Is there a gap in a qutrit chain with the moves 01 ↔ 02, 11 ↔ 12 and 20 ↔ 21?

Each site of an infinite chain has the states |0⟩, |1⟩, |2⟩, and H = Σhᵢ, where hᵢ acts on 2 consecutive sites as 3P₁ + 2P₂ + P₃, with orthogonal projectors on
P₁: 2|01⟩ + |02⟩
P₂: |11⟩ − 3|12⟩
P₃: |20⟩ + |21⟩
Bound Δ, the infimum of the positive spectrum over all finite defects and domain walls between zero-energy states.

All bounds are rounded outwards (lower ones down, upper ones up). The percentage width comes from the printed bounds.

Up to period 3, the repeating patterns on which no term acts are 0 and 2.

Upper bounds. H maps a finite defect in such patterns only to other shapes and positions of it, and any positive level among these is at least Δ. A search of hundreds of defects for low levels gave these examples:
- …222 000… and …222 1 000… form a closed class, which stays in place. On it 2H = [[1,1], [1,1]]. Here there is 1 zero mode, and the next level is 1.
- …000 1 000… reaches more than 1000 shapes. Keeping 3, 10, 40, 200, 1000 of them, always adding the narrowest neighbour (widths up to 2, 3, 4, 6, 7), and minimizing ⟨H²⟩/⟨H⟩, which ignores zero modes, gives Δ ≤ 0.736, 0.0149, 0.0052290, 0.00522339, 0.00522339.

On 3 sites, h₁+h₂ splits the strings on which it acts into connected classes:
001 002 (and 1 more with this spectrum): [[12,6], [6,3]]/5, eigenvalues 0, 3
010 011 012 020 021 022: [[24,0,0,12,0,0], [0,26,−6,0,12,0], [0,−6,42,0,0,12], [12,0,0,11,5,0], [0,12,0,5,11,0], [0,0,12,0,0,6]]/10, characteristic polynomial x(x − 3)(125x⁴ − 1125x³ + 2950x² − 2100x + 342), eigenvalues 0, 0.232, 0.763, 3, 3.25, …
110 111 112 120 121 122: [[2,0,0,−6,0,0], [0,4,−6,0,−6,0], [0,−6,20,0,0,−6], [−6,0,0,23,5,0], [0,−6,0,5,23,0], [0,0,−6,0,0,18]]/10, characteristic polynomial x(x − 2)(250x⁴ − 1750x³ + 3950x² − 2900x + 171), eigenvalues 0, 0.0645, 1.38, 2, 2.60, …
200 210 (and 1 more with this spectrum): [[1,1], [1,1]]/2, eigenvalues 0, 1
201 202 211 212: [[29,12,5,0], [12,11,0,5], [5,0,7,−6], [0,5,−6,23]]/10, characteristic polynomial 100x⁴ − 700x³ + 1450x² − 850x + 147, eigenvalues 0.334, 0.470, 2.61, 3.58

Lower bounds. Let εₘ be the least nonzero level of m consecutive terms with open ends. Terms more than 1 apart commute, so their products are ≥ 0, and ‖h‖ ≤ 3. Squaring the block and adding its translates, as Knabe did, then gives Δ ≥ (mεₘ − 3)/(m − 1), which no length below makes positive. More flexibly, a semidefinite program makes Σᵢⱼhᵢhⱼ/(m − |i − j|) − γΣhᵢ/m + Y⊗1 − 1⊗Y ≥ 0 on the block, where Y acts on the excited states of m − 1 terms, within each class of strings that they connect. Over all translates Y cancels and only distant products are missing, so H² ≥ γH and Δ ≥ γ.
m | largest matrix | εₘ ≥ | in the class of | unknowns in Y | γ | seconds
2 | 6 | 0.0644 | 110 | 3 | fails (≈ −1.2) | 0.02
3 | 18 | 0.00520 | 0100 | 44 | fails (≈ −0.18) | 0.04
4 | 54 | 0.00520 | 00100 | 471 | 0.00497 | 0.4
5 | 162 | 0.00520 | 000100 | 4180 | 0.00522306 | 19

What mattered at m = 4. Each version of that inequality is limited by a worst block state (uncertified), whose products at distance 0, 1, … add up to about the best γ, in units of its energy. With Y = 0 it has 21, 53, 23, 3% of its energy on successive terms, whereas Y forces equal shares.
version | % of its energy in the leading parts of h | products by distance | γ
Y = 0 | P₂: 54, P₃: 24, P₁: 22 | 1.970, −2.839, 0.368, 0.003 | none
no products beyond distance 1 | P₂: 52, P₁: 29, P₃: 19 | 2.100, −2.504 | none
full | P₂: 54, P₃: 27, P₁: 19 | 1.9125, −2.2029, 0.2949, 0.0004 | 0.00497

So 0.00522306 ≤ Δ ≤ 0.00522339, a width of 0.0063% of the upper bound.